Bounds from concavity in the Kondo–Hubbard model on the sawtooth chain at n = 1/2

Spin-½ electrons move on an infinite one-dimensional lattice with sites A and B in each cell. Each site i also has a localized spin ½, labelled i′. Each cell's bonds, with the far end's cell offset in brackets, are of two types:
  α (base): A–A(1), with t = 1
  β (teeth): A–B, B–A(1), with t = 1.4
Coordination numbers are 4 for A, and 2 for B.

  H = −Σ_bonds t T_ij + Σ_sites [U d_i + J_K S_i·S_i′],

with T_ij = Σ_σ (c†_iσ c_jσ + h.c.), n_i = n_i↑ + n_i↓, d_i = n_i↑ n_i↓ and S_i the spin at i. Here U = 5 and J_K = 4. There are n = 1/2 electrons per site, or 1 per cell, and e is the ground-state energy per site. What do energy bounds at other values of U prove about w = ⟨∂H/∂U⟩ per site, in any ground state at U = 5?

Bounds on e and w are rounded outwards (lower ones down, upper ones up). Gaps come from the printed numbers.

Here w = 0.5⟨d_i on A⟩ + 0.5⟨d_i on B⟩, averaged over equivalent terms. The ground state at U = 5 is a trial state at any other U, so e(U) ≤ e(5) + (U − 5)w. A lower bound at a larger U therefore limits w from below, and one at a smaller U from above.

Lower bounds come from Anderson's argument. In a symmetry-averaged state equivalent terms have equal means, so one cell of H − μ Σ n_i has the same mean as any cluster operator h with the same total coefficient for each type of term. That mean is at least the lowest level of h over all particle numbers. The coefficients are optimized on the sites A0 B0 A1, and then on A0 B0 A1 B1 A2, there with T_ij and S_i·S_j allowed on further pairs, in 2 s a point. Sites are named by position, so B1 is site B of cell 1. Upper bounds are from matrix-product states of bond dimension up to 56. The gap between the two is given relative to the energy that the upper bound gains over uncorrelated sites, filled at random so as to minimize just the on-site terms.

At U = 5, with sites numbered from 1 as listed, the coefficients on three sites, at μ = −2.69, round to
  h = −T_13 − 2.8(T_12 + T_23)/2 + 4(S_1·S_1′ + S_3·S_3′)/2 + 4 S_2·S_2′ + 5(d_1 + d_3)/2 + 5 d_2 + 2.69(n_1 + n_3)/2 + 2.69 n_2.
With 0, 1, 2, … electrons the lowest levels are about 0.00, −2.227, −2.226, −1.38, 3.52, 9.59, 20.76. The proved minimum gives e ≥ [−2.2274 − 2.69]/2 ≥ −2.459.

At U = 10, the coefficients on three sites, at μ = −2.42, round to
  h = −T_13 − 2.8(T_12 + T_23)/2 + 4(S_1·S_1′ + S_3·S_3′)/2 + 4 S_2·S_2′ + 10(d_1 + d_3)/2 + 10 d_2 + 2.42(n_1 + n_3)/2 + 2.42 n_2.
The levels are about 0.00, −2.423, −2.420, −1.68, 5.46, 13.89, 29.68. The proved minimum gives e ≥ [−2.4235 − 2.42]/2 ≥ −2.422.

The table's other lower bounds, including all those on 5 sites, come from separate certificates that are not shown. Unless stated otherwise, what follows uses the better lower bound in each row.
U | lower bound, 3 sites | lower bound, 5 sites | upper bound | uncorrelated sites | gap
0 | −2.547 | −2.361 | – | – | –
1.25 | −2.515 | −2.343 | – | – | –
2.5 | −2.492 | −2.331 | −2.281 | −1.500 | 6.4%
3.75 | −2.474 | −2.322 | – | – | –
5 | −2.459 | −2.314 | −2.269 | −1.500 | 5.9%
7.5 | −2.437 | −2.304 | – | – | –
10 | −2.422 | −2.296 | −2.255 | −1.500 | 5.4%
15 | −2.402 | −2.286 | – | – | –
20 | −2.390 | −2.280 | – | – | –

The chords from U = 5 are:
  to 0: w ≤ (−2.269 + 2.361)/5 ≤ 0.019
  to 1.25: w ≤ (−2.269 + 2.343)/3.75 ≤ 0.020
  to 2.5: w ≤ (−2.269 + 2.331)/2.5 ≤ 0.025
  to 3.75: w ≤ (−2.269 + 2.322)/1.25 ≤ 0.043
  to 7.5: w ≥ (−2.304 + 2.269)/2.5 ≥ −0.014
  to 10: w ≥ (−2.296 + 2.269)/5 ≥ −0.006
  to 15: w ≥ (−2.286 + 2.269)/10 ≥ −0.002
  to 20: w ≥ (−2.280 + 2.269)/15 ≥ −0.001
So −0.001 ≤ w ≤ 0.019, from U = 20 and 0. The trial state has 0.004 (uncertified). With three sites the range is −0.009 to 0.056. The short chord to 7.5 is not the best, and over so small a step the gap 0.045 amounts to 0.018 in w. The lower limit adds nothing to the obvious w ≥ 0.

At U = 2.5 the best chords go to 20 and 0: w ≥ (−2.280 + 2.281)/17.5 ≥ 0.000 and w ≤ (−2.281 + 2.361)/2.5 ≤ 0.032, against 0.006 in the trial state.
At U = 10 the best chords go to 20 and 1.25: w ≥ (−2.280 + 2.255)/10 ≥ −0.003 and w ≤ (−2.255 + 2.343)/8.75 ≤ 0.011, against 0.002 in the trial state.
These two ranges overlap, so they do not prove that w changes at all. Concavity also fills in the table: e(6.25) is at least the average of −2.314 and −2.304, so at least −2.309, and at most −2.269 + 1.25 × (0.019) ≤ −2.245.